A stack of three layers of electrons

Fermions with the Coulomb interaction fill parallel planes, each with density 1/(πr_s²) and a neutralizing background in that plane, with no tunnelling. In Hartree units, we bound the ground-state energy per particle, ε, for d = 2, 5 and 8.

Layer | Height z | Charge | r_s | Flavours | Principal masses
1 | 0 | −1 | 8 | 6 | 0.5, 2
2 | d | −1 | 5 | 2 | 5
3 | 2d | −1 | 6 | 2 | 0.5

Bounds on ε are rounded outwards (lower ones down, upper ones up). Gaps and the trial's gain come from the printed numbers.

A layer with ν flavours has kinetic energy at least t = 1/(ν m r_s²), and its Fermi sea has the exchange energy −8/(3π√ν r_s), with m the masses' geometric mean and exchange reduced by the ellipse. From above, each layer is independently a sea, a polarized sea or a crystal (a polarized determinant of Gaussians on a triangular lattice). Let x be its share of the particles.

Layer | Share x | t | Exchange | Best state | Kinetic | Potential
1 | 225/1201 | 0.00260 | −0.0421 | crystal | 0.0248 | −0.1148
2 | 576/1201 | 0.00400 | −0.120 | crystal | 0.0189 | −0.2026
3 | 400/1201 | 0.0278 | −0.100 | polarized | 0.0556 | −0.1415
So Σxt = 0.0117 and ε ≤ −0.133.

From below (Onsager, Lieb–Narnhofer), smear each charge of layer i, and its background, over a ball of radius Rᵢ, and let zᵢⱼ be the layers' distances. By Newton's theorem that can only lower repulsion. The smeared energy is positive, once the self-energies 3x/(5R) are added. A sheet's potential is −2πn|z|, so unsmearing the backgrounds costs xᵢ⟨|zᵢⱼ + h − h′| − zᵢⱼ⟩/r_s,j² for each ordered pair of layers, h and h′ being heights in their balls. Within a layer that's 18xR/(35r_s²). For hollow shells 3/5 and 18/35 become 1/2 and 2/3.

d = 2 | 1 | 2 | 3
R | 4.5 | 4 | 4.3
R/r_s | 0.56 | 0.80 | 0.72
self-energy | 0.0250 | 0.0719 | 0.0465
own background | 0.0068 | 0.0395 | 0.0205
The overlap 2–3 (4 + 4.3 > 2) costs 0.0184, 1–2 (4.5 + 4 > 2) costs 0.0110 and 1–3 (4.5 + 4.3 > 4) costs 0.0018. So ε ≥ 0.0117 − 0.1434 − 0.0668 − 0.0312, which certifies −0.230.

d = 5 | 1 | 2 | 3
R | 6.1 | 4.7 | 5.4
R/r_s | 0.76 | 0.94 | 0.90
self-energy | 0.0184 | 0.0612 | 0.0370
own background | 0.0092 | 0.0464 | 0.0257
The overlap 2–3 (4.7 + 5.4 > 5) costs 0.0037 and 1–2 (6.1 + 4.7 > 5) costs 0.0030. The remaining overlap 1–3 costs less than 0.0001. So ε ≥ 0.0117 − 0.1166 − 0.0813 − 0.0068, which certifies −0.193.

d = 8 | 1 | 2 | 3
R | 7.5 | 5.2 | 6.2
R/r_s | 0.94 | 1.0 | 1.0
self-energy | 0.0150 | 0.0553 | 0.0322
own background | 0.0113 | 0.0513 | 0.0295
The overlap 1–2 (7.5 + 5.2 > 8) costs 0.0006 and 2–3 (5.2 + 6.2 > 8) costs 0.0004. So ε ≥ 0.0117 − 0.1025 − 0.0921 − 0.0010, which certifies −0.184.

ε ≥ | d = 2 | d = 5 | d = 8
equal shells | −0.242 (R = 3.3) | −0.203 (R = 4.1) | −0.194 (R = 4.7)
unequal shells | −0.241 | −0.202 | −0.192
unequal balls | −0.230 | −0.193 | −0.184
best gap/0.145, the trial's gain over Σxt | 67% | 41% | 35%